Effective mass along ∇x from the ground state's density, in a centred rectangular lattice with plane group c2mm

In the infinite continuum, H = −∇² + (∇²√ρ)/√ρ has ground state √ρ, where

ρ = 1 − 0.5 C₁ + 0.6 C₂
C₁ = cos x cos y
C₂ = cos 3x cos y

The coordinates are the phases of the reciprocal basis vectors, in which ∇² = ∂x² + 2∂y². For small k along ∇x the lowest band is φ|k|². Bound φ = m/m*, which is also a mean-field condensate's superfluid fraction at this density.

Bounds are rounded outwards (lower ones down, upper ones up). Percentages come from the printed numbers.

For periodic u, the state √ρ exp(iκ(x + u)) has energy κ²J, where J = ⟨ρ|∇(x + u)|²⟩ is a mean over the cell. The best u is exact to order κ², so φ = min J. Subdividing the cell proves 0.13 ≤ ρ ≤ 1.87, so φ ≥ 0.13. By Cauchy–Schwarz, any conserved current also gives a lower bound. A uniform one gives φ ≥ 1/⟨1/ρ⟩ ≥ 0.76, and straight streamlines (Leggett) the mean of each line's harmonic mean, φ ≥ 0.80. At fixed x, ρ averages to 1, so no u(x) improves on φ ≤ 1.

Any u has a residual r = ∇·ρ∇(x + u), and correcting it would lower J by exactly ⟨r (−∇·ρ∇)⁻¹ r⟩. Replacing ρ there by its extremes puts the minimum between J − R/0.13 and J − R/1.87, where R = ⟨r (−∇²)⁻¹ r⟩. These eight waves are needed, with −∇²f = tf:

wave | t | mean square
f₁ = sin x cos y | 3 | 1/4
f₂ = sin 3x cos y | 11 | 1/4
f₃ = sin 2x | 4 | 1/2
f₄ = sin 2x cos 2y | 12 | 1/4
f₅ = sin 4x | 16 | 1/2
f₆ = sin 4x cos 2y | 24 | 1/4
f₇ = sin 6x | 36 | 1/2
f₈ = sin 6x cos 2y | 44 | 1/4

∇x·∇C₁ = −f₁ and ∇x·∇C₂ = −3 f₂. So u = 0 has r = 0.5 f₁ − 1.8 f₂ and R = 0.5²×(1/4)/3 + 1.8²×(1/4)/11 ≈ 0.09447, giving 0.27 ≤ φ ≤ 0.95, which gains nothing from below. Next vary u in f₁ and f₂.

−∇·(C₁∇f₁) = (1/2) f₃ + (3/2) f₄
−∇·(C₂∇f₁) = (1/2) f₃ − (1/2) f₄ + f₅ + 2 f₆
−∇·(C₁∇f₂) = (3/2) f₃ + (5/2) f₄ + 3 f₅ + 4 f₆
−∇·(C₂∇f₂) = (9/2) f₇ + (11/2) f₈

With coefficients c₁ and c₂, J = 1 − 0.25 c₁ + 0.9 c₂ + 0.75 c₁² + 2.75 c₂². Near its minimum, u = 0.17 f₁ − 0.16 f₂ has J ≈ 0.9056 and
r = −0.01 f₁ − 0.04 f₂ − 0.1285 f₃ − 0.0215 f₄ − 0.342 f₅ − 0.524 f₆ + 0.432 f₇ + 0.528 f₈.
Then R ≈ 0.0128 (its largest parts being 29% from f₅, 22% from f₆ and 20% from f₇), so 0.807 ≤ φ ≤ 0.899. The best u has the symmetry of ∇x·∇ρ, and all such waves up to a cutoff give:

symmetrized waves in u | J ≤ | φ ≥ | φ ≤ | width/(1 − φ) | time
3 with t ≤ 11 | 0.904 | 0.813 | 0.898 | 74% | 6 ms
7 with t ≤ 24 | 0.896 | 0.849 | 0.893 | 39% | 0.8 ms
16 with t ≤ 51 | 0.8881 | 0.8790 | 0.8874 | 7.4% | 0.7 ms
36 with t ≤ 131 | 0.8863 | 0.8848 | 0.8862 | 1.2% | 3 ms
80 with t ≤ 283 | 0.88593 | 0.88579 | 0.88592 | 0.11% | 1 ms
179 with t ≤ 627 | 0.8858950 | 0.8858925 | 0.8858948 | 0.0020% | 4 ms

So 1.1288022 ≤ m*/m ≤ 1.1288052. Second order in ρ − 1 gives 1 − 0.09447, which is provably too high, by about 17% of 1 − φ. Along ∇y, φ lies in [0.936, 0.937], so that direction is lighter.

Changing the modulation gives:

ρ | second order | certified φ
1 − 0.25 C₁ + 0.3 C₂ | 0.976 | [0.975, 0.976]
1 + 0.6 C₂ | 0.926 | [0.921, 0.922]
1 − 0.5 C₁ | 0.979 | [0.978, 0.979]